Onsager's bound for 62 line charges in an anisotropic harmonic trap

62 classical line charges (or point vortices) move in a plane: 50 of kind A (charge q = 1), 10 of kind B (charge q = 3) and 2 of kind C (charge q = 13). A pair at distance r has the energy −qq′ ln r, and the trap gives each particle q(x² + 16y²)/2. Enclose the lowest energy E₀.

Bounds are rounded outwards (lower ones down, upper ones up). Gaps come from the printed bounds, and shares of the gap are rounded so that they add up.

Onsager's idea is to smear each charge over a disc of radius a. By Newton's theorem that can only lower the repulsions, and it adds the self-energy q²(1/8 − ½ ln a). The result is a charged fluid, whose energy is convex in its density, so it can't lie below the fluid's equilibrium.

The fluid. A uniform ellipse with charge Q = 106 and semi-axes X, Y has the inner field 2Q(x/X, y/Y)/(X + Y). To cancel the trap it needs X(X + Y) = 212 and Y(X + Y) = 53/4. So (X + Y)² = 901/4, X = 14.1255 and Y = 0.8828. Its energy is Q²[3/8 − ½ ln((X + Y)/2)] = 11236[3/8 − ¼ ln(901/16)] = −7109.345.

Smearing also raises a particle's trap energy by (17/8)qa². The two costs are least at a² = (2/17)q, when the disc has the fluid's density, and then total q²(3/8 − ½ ln a). The table uses the unrounded a.
kind | a | cost each | cost in all
A | 0.343 | 0.91002 | 45.501
B | 0.5941 | 5.71827 | 57.183
C | 1.2367 | 45.42369 | 90.847
Subtracting 193.531 gives E₀ ≥ −7302.88.

The best of 300 numerical descents gives −7302.88 ≤ E₀ ≤ −7295.31. Smearing adds 14.06 to each of its second moments Σqx², which the table compares with the fluid's.
axis | fluid's edge | farthest particle | fluid's moment | crystal's | smeared crystal's
x | 14.13 | 13.50 | 5288 | 5221 | 5235
y | 0.88 | 0.57 | 20.65 | 9.865 | 23.93

Overlapping discs account for 1.0% of the gap (uncertified, from unrounded values): 55 AA pairs within 0.69, the closest at 0.55 (0.6%); 22 AB pairs within 0.94, the closest at 0.78 (0.3%) and 2 BB pairs within 1.19, the closest at 1.07 (0.1%). The rest is the smeared crystal's energy above the fluid's. Relative to Σq² = 478, the gap is 1.6%. Other shapes, each at its best size, do no better:
smearing | lower bound | gap
hollow rings | −7326.0 | 6.4%
Gaussian clouds | −7312.2 | 3.5%
discs of one radius, 0.728 | −7364.4 | 14%